Contact forces on a line: energy bounds for AABBC with masses 1 : 1 : 3

Particles on a continuous line, at zero total momentum, have H = Σpᵢ²/2mᵢ − Σgᵢⱼ δ(xᵢ − xⱼ), with ħ = 1, masses m_A = 1, m_B = 1 and m_C = 3, and couplings g_AA = 0, g_AB = 2, g_AC = 3, g_BB = 1 and g_BC = 2. Like particles are bosons. Bound the bottom E of the spectrum of AABBC, and test its stability.

Bounds given as decimals are rounded outwards (lower ones down, upper ones up), and decimal values of ε down. Percentages come from the printed numbers.

Pairs. If the kinetic energy is shared out as Σaᵢⱼpᵢⱼ², with pᵢⱼ conjugate to xᵢ − xⱼ, each attractive pair contributes at least −g²/4a. With μ the reduced mass, the naive a = 1/(8μ) drops the pairs' overall motion, and Hall and Post's a = (mᵢ + mⱼ)/(2μΣm) does not. Their optimized version also mixes spectators' momenta into each pᵢⱼ (particles are numbered alphabetically). Percentages are gaps to the best upper bound, relative to its size.
The attractive pairs AB, AC, BB and BC get a = (1/4, 1/6, 1/4, 1/6) and E ≥ 4 × (−4) + 2 × (−27/2) − 1 + 2 × (−6) = −56 (137%), or a = (2/7, 8/21, 2/7, 8/21) and E ≥ 4 × (−7/2) + 2 × (−189/32) − 7/8 + 2 × (−21/8) = −511/16 (35%). With p₁₃ = (p₁ − p₃)/2 − (4/179)p₂ + (8/179)p₄ + (13/358)p₅, p₁₅ = (p₁ − p₅)/2 − (36/115)p₂ − (51/230)(p₃ + p₄), p₃₄ = (p₃ − p₄)/2 and p₃₅ = (p₃ − p₅)/2 − (1/4)(p₁ + p₂) − (67/256)p₄, the shares can be a = (0.3726, 0.4483, 0.1893, 0.3174), rounded down, and E ≥ −28.40 (20%).

Orderings. Cut space into the orderings of the particles, and split each contact's g into shares y and y′ for the two orderings that meet there. In one ordering, give the particles numbers u that step up by y from left to right. Completing the squares |∂ᵢΨ + 2mᵢuᵢΨ|², with Σmu shifted to 0, absorbs those shares and leaves the energy ε = −2[Σmu² − (Σmu)²/Σm], so E ≥ min ε. One choice is y = g/2. Another is Barta's, 2mᵢuᵢ = −∂ᵢ ln ψ for ψ = exp(−Σκᵢⱼ|xᵢ − xⱼ|) with κ = μg, and then ε is ψ's local energy. Mirror images are counted together.
Here κ = 0 (AA), 1 (AB), 9/4 (AC), 1/2 (BB) and 3/2 (BC).
ordering | ε for y = g/2 | 2mu from ψ | its ε
AABBC | −108/7 | −17/4, −17/4, 0, 1, 15/2 | −447/16
AABCB | −108/7 | −17/4, −17/4, 0, 9/2, 4 | −471/16
AACBB | −108/7 | −17/4, −17/4, 3/2, 3, 4 | −495/16
ABABC | −220/7 | −17/4, −2, −9/4, 1, 15/2 | −375/16
ABACB | −220/7 | −17/4, −2, −9/4, 9/2, 4 | −399/16
ABBAC | −227/7 | −17/4, −2, −1, −1/4, 15/2 | −335/16
ABBCA | −20 | −17/4, −2, −1, 3, 17/4 | −353/16
ABCAB | −187/7 | −17/4, −2, 0, 9/4, 4 | −345/16
ABCBA | −20 | −17/4, −2, 0, 2, 17/4 | −353/16
ACABB | −216/7 | −17/4, −3, 1/4, 3, 4 | −369/16
ACBAB | −187/7 | −17/4, −3, 1, 9/4, 4 | −345/16
BAABC | −124/7 | −4, −9/4, −9/4, 1, 15/2 | −367/16
BAACB | −124/7 | −4, −9/4, −9/4, 9/2, 4 | −391/16
BABAC | −286/7 | −4, −9/4, −1, −1/4, 15/2 | −327/16
BACAB | −34 | −4, −9/4, 0, 9/4, 4 | −337/16
BBAAC | −132/7 | −4, −3, −1/4, −1/4, 15/2 | −351/16
Halving is limited by BABAC, where u = (0, 1, 2, 3, 9/2) and E ≥ −2[299/4 − (39/2)²/7] = −286/7 (73%). Barta's choice is limited by AACBB, and gives E ≥ −495/16 (31%).

Best shares. Maximizing min ε, with y + y′ ≥ g at each contact, is a convex problem, whose solution is rounded here. The last column compares its multipliers with the orderings' probabilities in the best one-term trial state, each rounded so that they add up to 1.
ordering | y | ε | probability
AABBC | 0, 1.754, 0.5, 0.869 | −23.71 | 0.035 / 0.032
AABCB | 0, 1.733, 0.839, 1.131 | −23.71 | 0.070 / 0.062
AACBB | 0, 1.993, 1.161, 0.5 | −23.72 | 0.086 / 0.075
ABABC | 0.964, 0.246, 1.365, 0.834 | −23.70 | 0.040 / 0.040
ABACB | 0.951, 0.267, 1.63, 1.166 | −23.70 | 0.080 / 0.078
ABBAC | 1.08, 0.5, 0.635, 1.324 | −23.72 | 0.043 / 0.045
ABBCA | 1.221, 0.5, 1.025, 1.676 | −23.71 | 0.078 / 0.083
ABCAB | 1.111, 1.011, 1.37, 0.745 | −23.72 | 0.099 / 0.102
ABCBA | 1.255, 0.975, 0.975, 1.255 | −23.70 | 0.046 / 0.048
ACABB | 1.463, 1.007, 1.108, 0.5 | −23.72 | 0.081 / 0.081
ACBAB | 1.579, 0.989, 0.892, 0.779 | −23.72 | 0.083 / 0.087
BAABC | 1.036, 0, 1.526, 0.824 | −23.70 | 0.041 / 0.042
BAACB | 1.049, 0, 1.782, 1.176 | −23.72 | 0.081 / 0.081
BABAC | 0.92, 0.678, 0.474, 1.421 | −23.72 | 0.044 / 0.047
BACAB | 0.889, 1.218, 1.218, 0.889 | −23.70 | 0.051 / 0.053
BBAAC | 0.5, 1.322, 0, 1.537 | −23.70 | 0.042 / 0.044
So E ≥ −23.72, and with six decimals in y, E ≥ −23.707 (0.27%, 0.1 s).

Upper bounds. The state exp(−Σ c × gap between neighbours) is continuous if each rate c depends only on the two groups that the gap separates, and an ordering then has weight Π1/c, as does its mirror image.
Barta's ψ has c = 17/4 (A|ABBC), 4 (B|AABC), 15/2 (C|AABB), 17/2 (AA|BBC), 25/4 (AB|ABC), 29/4 (AC|ABB), 7 (BB|AAC) and 17/2 (BC|AAB), and the weighted mean of its ε gives E ≤ −23.54. Rates (4.2, 4, 7.7, 8, 6.4, 7.5, 6.9, 8.4) give −23.614, and a sum of six such terms gives −23.644 (12 s).

Result. The same method bounds the fragments, whose energies are the break-up thresholds. For the whole cluster, −23.707 ≤ E ≤ −23.644. The thresholds obey E(AABC) ≥ −14.135, E(ABBC) ≥ −13.374, E(ABC) + E(AB) ≥ −8.568 and E(AAC) + E(BB) ≥ −7.109, and the rest are no lower than the last, so AABBC is stable by at least 9.5.